A lower bound worked in full for HNONH with its H1–N1–O–N2 dihedral at 60°, (4e, 3o)

The model geometry is planar C2v, with these bond lengths in Å: each N–O 1.27; N1–H1, N2–H2 1.04. Angles: N2–O–N1 129°, H1–N1–O 107°. Dihedral: N2–O–N1–H1 0°. From there the two halves turn rigidly about N1–O, until the dihedral H1–N1–O–N2 is 60°. H is the Coulomb Hamiltonian of 4 electrons in the 3 natural orbitals of a singlet CASSCF/def2-SVP solution, with 10 inner orbitals kept full.

Orbitals (main atomic weights):
1: π(N–O); O 2p 74%, N2 2p 12%
2: nonbonding; N1 2p 50%, N2 2p 47%
3: π*(N–O); N2 2p 40%, N1 2p 37%

With E_pq = Σ_σ a†_pσ a_qσ, and leaving out the constant energy of the nuclei and inner orbitals, H = Σ h_pq E_pq + ½ Σ (pq|rs)(E_pq E_rs − δ_qr E_ps). The integrals below, rounded to whole millihartrees (mEh), define this finite model, whose lower bounds say nothing about the continuum. Those not related to them by permutation symmetry are zero.
h₁₁ = −2060, h₂₂ = −1523, h₃₃ = −1479, h₁₂ = 3, h₁₃ = 99, h₂₃ = −7
(11|11) = 630, (22|22) = 451, (33|33) = 463, (11|22) = 389, (11|33) = 450, (22|33) = 447
(12|12) = 52, (13|13) = 92, (23|23) = 189
(11|12) = −1, (11|13) = −123, (11|23) = −7, (12|13) = −3, (12|22) = 4, (12|23) = 92, (13|22) = 37, (13|23) = −4, (13|33) = 1, (22|23) = 7, (23|33) = −3

Enclose its lowest singlet energy E by a trial state and a certificate short enough to check.

Energy bounds are rounded outwards (lower ones down, upper ones up), and floors on eigenvalues are rounded down. Gaps come from the printed energies.

The determinant Φ with occupations |220⟩ has E₀ = 2h₁₁ + 2h₂₂ + (11|11) + (22|22) + 4(11|22) − 2(12|12) = −4633. These orthogonal functions have its spin:
E₃₂²Φ/2, with coupling to Φ (23|23) = 189, lies −2h₂₂ + 2h₃₃ − (22|22) + (33|33) − 4(11|22) + 4(11|33) + 2(12|12) − 2(13|13) = 264 above it
E₃₁²Φ/2, with coupling to Φ (13|13) = 92, lies −2h₁₁ + 2h₃₃ − (11|11) + (33|33) − 4(11|22) + 4(22|33) + 2(12|12) − 2(23|23) = 953 above it
On Φ and these, H − E₀ has the lower triangle [0; 189, 264; 92, 52, 953]. The coefficients 1, −0.51, −0.06 give E ≤ −4633 − 128.5404/1.2637 ≤ −4734.71. Full CI, which is numerically exact, gives E ≤ −4734.724, so the correlation energy E₀ − E is 101.724 mEh.

On 4 electrons, H is a sum over pairs of K = (h + h′)/3 + v, where h and h′ act on the pair's two electrons and v is their repulsion. A singlet has on average 3 singlet and 3 triplet pairs. Each costs at least K's lowest eigenvalue for its spin (the D condition). The normalized pair 11 has 2×(−2060)/3 + 630 = −743.3, and 12 has (−2060 − 1523)/3 + 389 ± 52. Here are K's blocks, as rounded lower triangles, each with a floor on its eigenvalues that was proved by exact elimination.
Singlet 11, 12, 13, 22, 23, 33: [−743.3; 0, −753.3; −127.3, −12.3, −637.7; 52.0, 7.1, 130.1, −564.3; −4.2, 162.0, −3.0, 6.6, −364.7; 92.0, −5.7, 48.1, 189.0, −7.5, −523.0] ≥ −877.9
Triplet 12, 13, 23: [−857.3; −6.3, −821.7; 22.0, 5.0, −742.7] ≥ −862.7
So E ≥ −3×877.9 − 3×862.7 = −5221.8, a gap of 479% of the correlation energy.

Holes give the Q condition. The full shell has the Fock elements F₁₁ = −2060 + 630 + 2×389 − 52 + 2×450 − 92 = 104, F₂₂ = −1523 + 451 + 2×389 − 52 + 2×447 − 189 = 359, F₃₃ = −1479 + 463 + 2×450 − 92 + 2×447 − 189 = 497, F₁₂ = 10, F₁₃ = −41 and F₂₃ = −14, and the energy tr(h + F) = −4102. Its 2 holes have −F for h and the same repulsion, and form one singlet pair.
Singlet 11, 12, 13, 22, 23, 33: [422.00; −15.56, −22.00; −115.97, 4.00, −59.00; 52.00, −8.49, 130.11, −267.00; −4.24, 170.00, −14.00, 29.70, −220.00; 92.00, −5.66, 59.40, 189.00, 15.56, −531.00] ≥ −632.73
So E ≥ −4102 − 632.73 = −4734.73, which is exact but for rounding, since any state of one pair is allowed.